An infinite trigonal-prismatic (1H) layer of HgF₂, with a cell of 6 bohr and model ions

The sheet has two axes of 6 bohr at 120°, and each cell holds Hg at (0, 0, 0) and F at (1/3, 2/3, 2.55), (1/3, 2/3, −2.55), given as two fractions of those axes and a height z in bohr. The atoms are clamped model ions, with Z = 2, r_c = 1 for Hg, and Z = 7, r_c = 0.49 for F. They repel as point charges, and attract an electron by −Z[erf(2r/r_c + 2) + erf(2r/r_c − 2)]/2r. Electrons, N = 16 per cell, move in all of three-dimensional space with kinetic energy p²/2 and repulsion 1/r (atomic units). Bound the ground-state energy per cell, e, in the limit of large periodic supercells.

Bounds are rounded outwards (lower ones down, upper ones up). Gaps and percentages come from the printed numbers.

From below. Replace the repulsion by erf(r/s)/r with s = 1.1, which is smaller and has a positive Fourier transform. Its energy then lies above its tangent at any reference charge (Onsager). Neutralize each ion by Gaussian clouds ∝ exp(−r²/w²), with the charges Hg 1 (w = 2.6) + 1 (w = 3); F 3.8 (w = 1.1) + 3.2 (w = 1.2). The electrons become independent, and a cloud of charge q adds q erf(r/√(w² + s²))/r to its ion's potential, which makes it short-ranged:

r | 0.3 | 0.7 | 1 | 2 | 3
Hg | 0.59 | 0.17 | −0.27 | −0.34 | −0.11
F | 1.7 | −4.2 | −2.6 | −0.26 | −0.018

The constants per cell are −N/(s√π) = −8.206 for the electrons' self-energy, −28.783 for the clouds', and 1.260 from the leftover repulsions Σqq′ erfc(d/√(w² + w′² + s²))/d between sites at distance d. They come from these pairs, at unrounded d:

pair | d | number per cell | energy
Hg–F | 4.301 | 6 | 1.162
F–F | 5.100 | 1 | 0.002
Hg–Hg | 6.000 | 3 | 0.079
Hg–F | 7.383 | 6 | 0.015
others | – | – | 0.002

Neumann walls can only lower the levels, so cut space at a centred slab of thickness 13. Outside it the potential exceeds −0.0018, so nothing there lies below the Fermi level, −0.167. Each screened ion's potential is negative from the walls on, so adding its mirror images lowers the potential inside and makes it periodic. Those bands are certified with 3850 cosine and plane waves, where a Schur complement for the others costs 0.035, and on 49 k-points, where concavity in k costs 0.080. With both allowances they sum to at least −8.303, and the occupied ones, with all but the farthest waves' part of that complement, are:

band | parity | near k = 0 | sampled range | electrons | energy
1 | even in z | −1.375 | −1.375 to −1.372 | 2 | −2.745
2 | odd in z | −1.370 | −1.370 to −1.367 | 2 | −2.736
3 | even in z | −0.323 | −0.323 to −0.289 | 2 | −0.608
4 | even in z | −0.184 | −0.268 to −0.184 | 2 | −0.506
5 | odd in z | −0.193 | −0.255 to −0.193 | 2 | −0.469
6 | even in z | −0.184 | −0.250 to −0.184 | 2 | −0.425
7 | odd in z | −0.168 | −0.217 to −0.168 | 2 | −0.384
8 | odd in z | −0.167 | −0.180 to −0.167 | 2 | −0.348
The energies total −8.221. Concavity, the farthest waves and rounding take off another 0.082.

From above. Take Bloch orbitals that vanish on the walls (3687 waves, periodic parts frozen around each of 16 k-points). Confining the electric field to the slab can only raise its energy (Thomson), which bounds the electrostatics by an Ewald sum over mirror images, whose cores only repel. The freezing damps exchange at separation r by no more than a factor 1 − (r/11)², and what lies beyond is negative and dropped.

trial state | kinetic | ions and Hartree ≤ | exchange ≤ | e ≤ | time
unpolarized | 15.677 | −46.089 | −6.526 | −36.93 | 27 s

The lower bound depends on the clouds as follows, each with its own s. The sums list the three constants in the order above, and gaps are relative to the trial state's exchange energy.

clouds | s | constants + bands | e ≥ | gap to −36.93, over 6.526 | time
points (w = 0) | 1.7 | −5.310 − 33.851 + 0.007 − 9.608 | −48.77 | 181% | 22 s
Hg 2 (w = 2.8); F 7 (w = 1.2) | 1.1 | −8.206 − 27.889 + 1.277 − 9.227 | −44.05 | 109% | 24 s
Hg 1 (w = 2.6) + 1 (w = 3); F 3.8 (w = 1.1) + 3.2 (w = 1.2) | 1.1 | −8.206 − 28.783 + 1.260 − 8.303 | −44.04 | 109% | 24 s

At fixed clouds, s trades two losses, measured here in the best trial state: the dropped repulsion erfc(r/s)/r, mirror images included, and the energy of the density's fluctuations about its mean.

s | dropped repulsion | fluctuations | constants + bands | e ≥
0.5 | 0.665 | 12.1 | −18.054 − 33.183 + 1.019 − 2.641 | −52.86
0.77 | 1.58 | 6.31 | −11.723 − 31.386 + 1.104 − 4.057 | −46.07
1.1 | 3.12 | 3.46 | −8.206 − 28.783 + 1.260 − 8.303 | −44.04
1.4 | 4.78 | 2.24 | −6.448 − 26.356 + 1.464 − 13.775 | −45.12
1.7 | 6.54 | 1.55 | −5.310 − 24.064 + 1.736 − 19.419 | −47.06

The walls can also be moved in. The spreads are the electrons' uncertified rms z.

slab | potential outside ≥ | e ≥ (Neumann) | spread | e ≤ (Dirichlet) | spread
10 | −0.093 | −44.21 | 2.66 | −36.67 | 2.53
11 | −0.026 | −44.09 | 2.64 | −36.85 | 2.57
13 | −0.0018 | −44.04 | 2.62 | −36.93 | 2.61

So −44.04 ≤ e ≤ −36.93, a gap of 0.444 per electron. Per cell it is 109% of the trial exchange energy and 19% of the upper bound's size. Narrowing the slab to 10 costs 0.17 below and 0.26 above. At s = 1.1 the two losses make up 43.9% and 48.7% of the gap, and the band sum's allowances 1.6%, which leaves 5.8% for the rest.